Two strictly correlated electrons in a double dot

In the continuous plane, the density ρ is a sum of normalized Gaussians ∝ exp(−a|r − R|²) with centres R on the z axis: weight 1.25 with a = 1 at z = 0 and weight 0.75 with a = 1 at z = 4. At distance d the two electrons repel with 1/d. V is the least mean repulsion of any plan, a joint distribution of their positions with density ρ.

Bounds on V are rounded outwards (lower ones down, upper ones up). Percentages come from the printed numbers.

Let s be the distance from the z axis. Each electron has ⟨z⟩ = 1.5, a variance of 4.25 in z, and ⟨s²⟩ = 0.500. The mean d² is at most 4(4.25 + 0.500), which would need a fixed centre of mass. As 1/d is falling and convex in d², V ≥ 0.229, which misses by 16% of V (in percentages, the best upper bound below stands for V). Independent electrons would repel by 0.787 (uncertified).

Putting them on opposite sides of the axis keeps ρ and maximizes d² = (z − z′)² + (s + s′)², which leaves a transport problem in the half-plane of (z, s). On a mesh, a plan that pairs cells gives an upper bound. A bilinear Kantorovich potential with u(r) + u(r′) ≤ 1/d everywhere gives V ≥ ∫ρu. Both allow for the curvature of 1/d, at most 2/d³, inside the cells, and for the density beyond the mesh.
cells | V ≥ | V ≤ | gap/V | time
18×6 | 0.2514 | 0.2765 | 9.2% | 0.3 s
30×10 | 0.2681 | 0.2740 | 2.2% | 0.5 s
48×16 | 0.27157 | 0.27323 | 0.61% | 4 s
72×24 | 0.27233 | 0.27299 | 0.24% | 33 s
108×36 | 0.272595 | 0.272872 | 0.10% | 360 s

Moving the dots, with their shapes fixed (72×24 cells):
centres | V ≥ | V ≤
0, 1 | 0.5087 | 0.5107
0, 2 | 0.4043 | 0.4055
0, 6 | 0.2155 | 0.2162

The rest is uncertified, from the finest mesh. For an electron at a given z, the table has the density per unit length, the mean number to its left, its partner's mean position and distance, u on and off the axis, and half the Hartree potential on the axis, which an independent partner would give. Only the potentials' slopes are comparable.
z | per length | number to the left | partner's z | distance | u, s = 0 | u, s = 0.6 | ½v_H
−1 | 0.26 | 0.10 | 1.7 | 3.0 | 0.194 | 0.180 | 0.79
−0.5 | 0.55 | 0.30 | 2.9 | 3.8 | 0.226 | 0.220 | 1.07
0 | 0.71 | 0.63 | 3.4 | 4.0 | 0.254 | 0.248 | 1.20
0.5 | 0.55 | 0.95 | 3.4 | 3.9 | 0.279 | 0.273 | 1.09
1 | 0.26 | 1.15 | −1.1 | 2.6 | 0.274 | 0.243 | 0.84
1.5 | 0.08 | 1.23 | −0.9 | 2.7 | 0.199 | 0.180 | 0.64
2 | 0.02 | 1.25 | −0.9 | 3.1 | 0.138 | 0.126 | 0.55
2.5 | 0.05 | 1.26 | −0.8 | 3.5 | 0.092 | 0.084 | 0.55
3 | 0.16 | 1.31 | −0.6 | 3.9 | 0.056 | 0.049 | 0.64
3.5 | 0.33 | 1.43 | −0.4 | 4.1 | 0.024 | 0.019 | 0.77
4 | 0.42 | 1.62 | −0.1 | 4.2 | −0.004 | −0.009 | 0.82
4.5 | 0.33 | 1.82 | 0.3 | 4.4 | −0.032 | −0.035 | 0.73
5 | 0.16 | 1.94 | 0.5 | 4.6 | −0.057 | −0.060 | 0.56

The plan has a correlation coefficient of −0.57 along the axis and −0.86 across it. Its mean d² is 15.24, against the limit of 19.0, and d has mean 3.835 and spread 0.73. With 1.25 electrons below z = 2, both lie on one side of it with probability 0.25; the least possible is 0.25, and independence gives 0.53.